Lower bounds from smaller clusters, for charges (−1, +3, −1, −2) of masses (10, 2, 1.5, 1) in a plane

Four point charges move in a continuous plane, with H = Σ pᵢ²/2mᵢ + Σᵢ<ⱼ qᵢqⱼ/rᵢⱼ and ħ = 1. Particles 1 to 4 have charges −1, +3, −1, −2 and masses 10, 2, 1.5, 1. E is the bottom of the spectrum, at zero total momentum. Labels such as 12 name groups of particles. Bound E by splitting H.

Bounds are rounded outwards (lower ones down, upper ones up). Gaps, and percentages of them, come from the printed numbers.

If H is split into pieces, E is at least the sum of their ground energies. An attraction −g/r with kinetic energy νk²/2, where the momentum k is conjugate to the separation, has the ground energy −2g²/ν. An isolated pair has ν = 1/mᵢ + 1/mⱼ:
attracting pairs | g | ν | energy alone
12 | 3 | 0.6 | −30
23 | 3 | 7/6 | −108/7
24 | 6 | 1.5 | −48

Drop the repulsions (13, 14, 34) and divide each particle's kinetic energy equally among its attractions. Rounded down, the pairs get ν₁₂ = 4/15; ν₂₃ = 5/6; ν₂₄ = 7/6, so E ≥ −2[9/(4/15) + 9/(5/6) + 36/(7/6)] ≥ −150.82. Better, particle 2 gives 0.87 to 12 and 0.13 to 24. Then ν₁₂ = 0.535; ν₂₃ = 2/3; ν₂₄ = 1.065, and E ≥ −2[9/0.535 + 9/(2/3) + 36/1.065] ≥ −128.26.

At zero total momentum p₁ can be eliminated, and any combination Σcₙpₙ with cⱼ − cᵢ = 1 (and c₁ = 0) is conjugate to the separation of i and j. A semidefinite program picks
k₁₂ = p₂ + 0.445p₃ + 0.62p₄, ν₁₂ = 0.516
k₂₃ = −0.164p₂ + 0.836p₃ − 0.052p₄, ν₂₃ = 0.949
k₂₄ = −0.203p₂ − 0.001p₃ + 0.797p₄, ν₂₄ = 1.412
To three decimals, Σνk² is 0.6p₂² + 0.765p₃² + 1.098p₄² + 0.2p₂·p₃ + 0.199p₂·p₄ + 0.2p₃·p₄, and twice the kinetic energy is 0.6p₂² + 0.767p₃² + 1.1p₄² + 0.2p₂·p₃ + 0.2p₂·p₄ + 0.2p₃·p₄. Unrounded, the latter minus the former is positive semidefinite. So E ≥ −2[9/0.516 + 9/0.949 + 36/1.412] ≥ −104.85.

A triple can also keep part of a repulsion. Each takes a positive part of the kinetic form, which fixes its three ν (rounded here, with their shares of the isolated values; the rest of each is spent in triples that lack that pair). Its energy is at least inf (hφ)/φ for its Hamiltonian h and any φ > 0 (Barta). Here log φ is a polynomial of 255 terms in compactified distances, and Bernstein expansions verify the infimum. With optimized shares:
123: potential −0.72/r₁₂ − 1.05/r₂₃ + 1/r₁₃, with ν₁₂ = 0.1521 (25%), ν₂₃ = 0.3873 (33%), ν₁₃ = 0.1369 (18%). Its pair 12 alone would have −6.817, and the triple is above −7.253.
124: potential −2.28/r₁₂ − 4.2/r₂₄ + 2/r₁₄, with ν₁₂ = 0.4387 (73%), ν₂₄ = 1.0323 (69%), ν₁₄ = 0.6401 (58%). Its pair 24 alone would have −34.18, and the triple is above −40.941.
234: potential −1.95/r₂₃ − 1.8/r₂₄ + 2/r₃₄, with ν₂₃ = 0.6494 (56%), ν₂₄ = 0.4633 (31%), ν₃₄ = 0.6511 (39%). Its pair 24 alone would have −13.99, and the triple is above −14.393.
So E ≥ −7.253 − 40.941 − 14.393 ≥ −62.59.

From above, 200 correlated Gaussians give E ≤ −60.74, in ball arithmetic. Relative to that energy:
pieces | E ≥ | gap | seconds
pairs, equal shares | −150.82 | 148% | –
pairs, tuned shares | −128.26 | 111% | –
pairs, mixed momenta | −104.85 | 73% | 0.02
triples | −62.59 | 3.0% | 170
Thus −62.59 ≤ E ≤ −60.74, from the row for triples. Triples close 96% of the gap that pairs leave.

The rest is uncertified. The triples' own trial energies add up to −62.03, so up to about 30% of their gap comes from bounding them, and the rest from the splitting. With the repulsions dropped, the best triples would give about −103. In the Gaussian state the repulsion is 1.99 (13), 17.9 (14) and 3.66 (34), or 53% of the pairs' gap of 44.11. Each triple's mean in that state exceeds its bound. The last column is the loss, relative to |E|, of the best splitting without that triple and its copies.
triple | mean | excess, over all copies | loss without it
123 | −6.722 | 0.531 | 9.0%
124 | −40.378 | 0.563 | 36%
234 | −13.647 | 0.746 | 16%

The relaxations' optimal ⟨1/r⟩, beside the Gaussian state's:
pairs | coupling | pairs' optimum | triples' optimum | Gaussians
12 | −3 | 23.3 | 18 | 17.7
13 | +1 | dropped | 3.5 | 1.99
14 | +2 | dropped | 8.3 | 8.93
23 | −3 | 12.6 | 4.8 | 2.23
24 | −6 | 17.0 | 14 | 14.2
34 | +2 | dropped | 2.9 | 1.83